Proving the ground-state spin of heptafulvene as a hopping varies

The molecule is C₈H₈, with the SMILES C=C1C=CC=CC=C1. Its eight carbons, numbered in that order, have one π orbital each, and the eight bonds are 1–2–…–8 and 2–8. The Hamiltonian is H = −t Σ hᵢⱼ + U Σ nᵢ↑nᵢ↓, where hᵢⱼ = Σσ (c†ᵢσ cⱼσ + h.c.) hops along a bond. Here t = 1 and U = 2, so energies are in units of t.

Let H(λ) be this Hamiltonian with the hopping on 5–6 multiplied by λ. E(S) is the finite model's lowest energy with eight electrons and total spin S. Which spin is lowest at each point of 0.2 ≤ λ ≤ 0.8?

Lower bounds are rounded down, intervals where the spin is proved are rounded inwards, and those that contain a crossing outwards. Percentages come from the printed intervals.

Values on a grid prove nothing in between, but each E is a minimum of functions linear in λ, and so is concave. It therefore lies above the chord through any two lower bounds, between their points, and below the straight line ⟨H(λ)⟩ of any one trial state, whose slope is that state's hopping energy on the scaled bonds per unit λ. The lower bounds below come from verified Cholesky factorizations (the numbers of multiplets are 1764 for S = 0 and 2352 for S = 1; 13 s in all), and the lines from the lowest state at each point, rounded upwards.

λ | E(0) ≥ | line above E(0) | E(1) ≥ | line above E(1) | other spins ≥
0.2 | −5.7337 | −5.6351 − 0.4928λ | −5.8594 | −5.833 − 0.1317λ | −4.4599
0.4 | −5.8727 | −5.5226 − 0.875λ | −5.8997 | −5.7905 − 0.2727λ | −4.4742
0.45 | −5.9184 | −5.4903 − 0.9509λ | −5.9142 | −5.7745 − 0.3103λ | −4.4794
0.8 | −6.3232 | −5.2649 − 1.3228λ | −6.0731 | −5.5871 − 0.6074λ | −4.5930

The lines above E(0) from λ = 0.45 and 0.8 meet at λ ≈ 0.6061, at a height of −6.0666. The nearest rival chord, under E(1), is at −5.9851 there and clears both ends too, so S = 0 on that whole interval. Between λ = 0.4 and 0.45, the chord under E(0) minus the line −5.7905 − 0.2727λ above E(1) goes from 0.02688 to −0.005185, which gives S = 1 from 0.4 up to 0.441. Between λ = 0.45 and 0.4, the chord under E(1) minus the line −5.4903 − 0.9509λ above E(0) goes from 0.004005 to −0.02904, which gives S = 0 from 0.45 down to 0.4440. The points were chosen one at a time, each near the middle of a long stretch that was still open. Using every interval's chords and the lines from its two ends, they decide this much:

point added | proved | share of the range left open
0.2 and 0.8 | S = 1 on (0.2, 0.347); S = 0 on (0.542, 0.8) | 33%
0.4 | S = 1 on (0.2, 0.431); S = 0 on (0.462, 0.8) | 5.2%
0.45 | S = 1 on (0.2, 0.4429); S = 0 on (0.444, 0.8) | 0.18%

The triplet and the singlet cross somewhere in 0.4429 ≤ λ ≤ 0.4440. At λ = 0.45 their lines' slopes are −0.3103 and −0.9509, so raising λ favours the singlet.